A sum of squares for a multi-spin Ising model in a transverse field on an infinite decorated chain of three sites per cell

Each site has a spin ½ with Pauli matrices X, Y, Z, and a string is a product of these. H is the sum of h over all shifts of the site numbers by multiples of 3. Enclose the ground-state energy per cell, e₀, for
  (a) h = −2Z₁Z₃Z₄Z₆ − Z₂Z₃Z₆ − 3X₁ − 3X₂ − 5X₃
  (b) h = Z₁Z₃Z₄Z₆ + 2Z₂Z₃Z₆ − X₁ − X₂ − X₃
  (c) h = −2Z₁Z₃Z₄Z₆ − Z₂Z₃Z₆ − X₁ − X₂ − 2X₃

Bounds are rounded outwards (lower ones down, upper ones up). Unless stated otherwise, percentages come from the rounded numbers as printed.

(a) Giving each term its own lowest eigenvalue, e₀ ≥ −14. The aim is to write the energy as a constant plus squares A†A, whose means cannot be negative. H is unchanged by shifts. Average the ground state over them, and write ≃ between operators that then have equal means. In A†A, two strings with real coefficients leave a cross term only if they commute, and a relative factor i reverses that. Take
  A₁ = 2 − 10Z₂Z₃Z₆ + 10iY₂Z₃Z₆ + iZ₁Y₃Z₄Z₆
    A₁†A₁ = 205 − 40Z₂Z₃Z₆ − 200X₂ − 20Z₁Z₂X₃Z₄
  A₂ = 9 − 2Z₁Z₃Z₄Z₆ − 3X₁ − 5X₃ − iZ₂Y₃Z₆
    A₂†A₂ = 120 − 36Z₁Z₃Z₄Z₆ − 54X₁ − 90X₃ + 4Z₁Z₂X₃Z₄ + 30X₁X₃ − 10Z₂Z₃Z₆
Let W = A₁†A₁ + 5A₂†A₂, and compare it with the energy term by term:
operator | coefficient in W | in 90h
Z₁Z₃Z₄Z₆ | 5·(−36) = −180 | −180
Z₂Z₃Z₆ | −40 + 5·(−10) = −90 | −90
X₁ | 5·(−54) = −270 | −270
X₂ | −200 | −270
X₃ | 5·(−90) = −450 | −450
Z₁Z₂X₃Z₄ | −20 + 5·4 = 0 | 0
X₁X₃ | 5·30 = 150 | 0
1 | 205 + 5·120 = 805 | 0
So 90h ≃ W − 805 − 70X₂ − 150X₁X₃. As ⟨W⟩ ≥ 0 and no string's mean exceeds 1 in size, e₀ ≥ (−805 − 70 − 150)/90 = −205/18 ≥ −11.3889.

For an upper bound, take the state with X₁ = X₂ = X₃ = 1, repeated every three sites. Only products of the fixed strings have nonzero means, so ⟨Z₁Z₃Z₄Z₆⟩ = ⟨Z₂Z₃Z₆⟩ = 0. This gives ⟨h⟩ = −3 − 3 − 5 = −11.

Hence −11.3889 ≤ e₀ ≤ −11, a gap of 3.5% of the trial energy's depth below the spectrum's mean (at 0). A ring of 12 sites gives −11.168 (uncertified). Of the unrounded lower bound's slack in that ring, in shares rounded to add up, the squares in turn hold 11%, 83%, and the leftover terms 6%.

(b) Term by term, e₀ ≥ −6. Average as before. Take
  A₁ = 4X₅ − 6X₆ + 5iZ₂Z₃Y₆
    A₁†A₁ = 77 − 48X₅X₆ + 60Z₂Z₃Z₆ ≃ 77 − 48X₂X₃ + 60Z₂Z₃Z₆
  A₂ = 3X₄ − 2X₇ − 2iZ₁Z₃Y₄Z₆
    A₂†A₂ = 17 − 12X₄X₇ + 12Z₁Z₃Z₄Z₆ ≃ 17 − 12X₁X₄ + 12Z₁Z₃Z₄Z₆
  A₃ = 4 + 6Z₁Z₃Z₄Z₆ − 3iY₁Z₃Z₄Z₆ − 2iZ₁Z₃Y₄Z₆
    A₃†A₃ = 65 + 48Z₁Z₃Z₄Z₆ − 36X₁ − 24X₄ + 12X₁X₄ ≃ 65 + 48Z₁Z₃Z₄Z₆ − 60X₁ + 12X₁X₄
  A₄ = 5 + 3Z₂Z₃Z₆ − 2X₂ − 2X₃
    A₄² = 42 + 30Z₂Z₃Z₆ − 20X₂ − 20X₃ + 8X₂X₃
Let W = A₁†A₁ + 2A₂†A₂ + 2A₃†A₃ + 6A₄²:
operator | in W | in 120h
Z₁Z₃Z₄Z₆ | 2·12 + 2·48 = 120 | 120
Z₂Z₃Z₆ | 60 + 6·30 = 240 | 240
X₁ | 2·(−60) = −120 | −120
X₂ | 6·(−20) = −120 | −120
X₃ | 6·(−20) = −120 | −120
X₂X₃ | −48 + 6·8 = 0 | 0
X₁X₄ | 2·(−12) + 2·12 = 0 | 0
1 | 77 + 2·17 + 2·65 + 6·42 = 493 | 0
So 120h ≃ W − 493. As ⟨W⟩ ≥ 0, e₀ ≥ −493/120 ≥ −4.1084.

For an upper bound, start from the state with X₁ = X₂ = X₃ = X₄ = X₅ = X₆ = 1, repeated every six sites. With c = cos θ and s = sin θ, U = exp(iθG/2) has U†PU = cP + i·sPG if P anticommutes with G. Apply U, with all its repeats, in turn for
  G = Y₅Z₆Z₉, c₁ = 4/5, s₁ = −3/5
  G = Y₂Z₃Z₆, c₂ = 4/5, s₂ = −3/5
  G = Y₄Z₆Z₇Z₉, c₃ = 24/25, s₃ = −7/25
Only products of the fixed strings have nonzero means in the starting state, so ⟨Z₁Z₃Z₄Z₆⟩ = 0, ⟨Z₂Z₃Z₆⟩ = s₂ = −3/5, ⟨X₁⟩ = ⟨X₄⟩ = c₃ = 24/25, ⟨X₂⟩ = c₂ = 4/5, ⟨X₃⟩ = ⟨X₆⟩ = c₁c₂c₃ = 384/625, ⟨Z₄Z₆Z₇Z₉⟩ = s₃ = −7/25, ⟨Z₅Z₆Z₉⟩ = s₁ = −3/5, ⟨X₅⟩ = c₁ = 4/5. The terms of h and of its shift by 3 give e₀ ≤ [2·(−3/5) − 24/25 − 4/5 − 384/625 − 7/25 + 2·(−3/5) − 24/25 − 4/5 − 384/625]/2 = −3.7144.

Hence −4.1084 ≤ e₀ ≤ −3.7144, a gap of 11% of the trial energy's depth below the spectrum's mean (at 0). A ring of 12 sites gives −3.856. The squares hold 20%, 14%, 27%, 39%.

(c) Term by term, e₀ ≥ −7. Average as before. Take
  A₁ = 5 − 10Z₁Z₃Z₄Z₆ + 5iZ₁Y₃Z₄Z₆ + 3iZ₁Z₃Y₄Z₆
    A₁†A₁ = 159 − 100Z₁Z₃Z₄Z₆ − 100X₃ − 60X₄ + 30X₃X₄ ≃ 159 − 100Z₁Z₃Z₄Z₆ − 100X₃ − 60X₁ + 30X₃X₄
  A₂ = 4X₆ − 3X₇ + 2iY₂Z₃Z₆ + 2iZ₁Z₃Z₄Y₆
    A₂†A₂ = 33 − 24X₆X₇ + 16Y₂Z₃Y₆ − 16Z₁Z₃Z₄Z₆ ≃ 33 − 24X₃X₄ + 16Y₂Z₃Y₆ − 16Z₁Z₃Z₄Z₆
  A₃ = 3 − 2Z₂Z₃Z₆ − 2X₂ + iZ₂Z₃Y₆
    A₃†A₃ = 18 − 12Z₂Z₃Z₆ − 12X₂ − 4X₆ − 4Y₂Z₃Y₆ ≃ 18 − 12Z₂Z₃Z₆ − 12X₂ − 4X₃ − 4Y₂Z₃Y₆
Let W = 4A₁†A₁ + 5A₂†A₂ + 20A₃†A₃:
operator | in W | in 240h
Z₁Z₃Z₄Z₆ | 4·(−100) + 5·(−16) = −480 | −480
Z₂Z₃Z₆ | 20·(−12) = −240 | −240
X₁ | 4·(−60) = −240 | −240
X₂ | 20·(−12) = −240 | −240
X₃ | 4·(−100) + 20·(−4) = −480 | −480
X₃X₄ | 4·30 + 5·(−24) = 0 | 0
Y₂Z₃Y₆ | 5·16 + 20·(−4) = 0 | 0
1 | 4·159 + 5·33 + 20·18 = 1161 | 0
So 240h ≃ W − 1161. Thus e₀ ≥ −4.8375.

For an upper bound, start from the state with X₁ = X₂ = X₃ = X₄ = X₅ = X₆ = 1, repeated every six sites. Apply U, with all its repeats, in turn for
  G = Z₁Z₃Y₄Z₆, c₁ = 24/25, s₁ = 7/25
  G = Z₄Z₆Y₇Z₉, c₂ = 24/25, s₂ = 7/25
  G = Y₅Z₆Z₉, c₃ = 40/41, s₃ = 9/41
Then ⟨Z₁Z₃Z₄Z₆⟩ = s₁c₂ = 168/625, ⟨Z₂Z₃Z₆⟩ = 0, ⟨X₁⟩ = ⟨X₄⟩ = c₁c₂ = 576/625, ⟨X₂⟩ = 1, ⟨X₃⟩ = ⟨X₆⟩ = c₁c₂c₃ = 4608/5125, ⟨Z₄Z₆Z₇Z₉⟩ = c₁s₂ = 168/625, ⟨Z₅Z₆Z₉⟩ = s₃ = 9/41, ⟨X₅⟩ = c₃ = 40/41. The terms of h and of its shift by 3 give e₀ ≤ [−2·(168/625) − 576/625 − 1 − 2·(4608/5125) − 2·(168/625) − 9/41 − 576/625 − 40/41 − 2·(4608/5125)]/2 ≤ −4.3550.

Hence −4.8375 ≤ e₀ ≤ −4.3550, a gap of 11% of the trial energy's depth below the spectrum's mean (at 0). A ring of 12 sites gives −4.519. The squares hold 47%, 33%, 20%.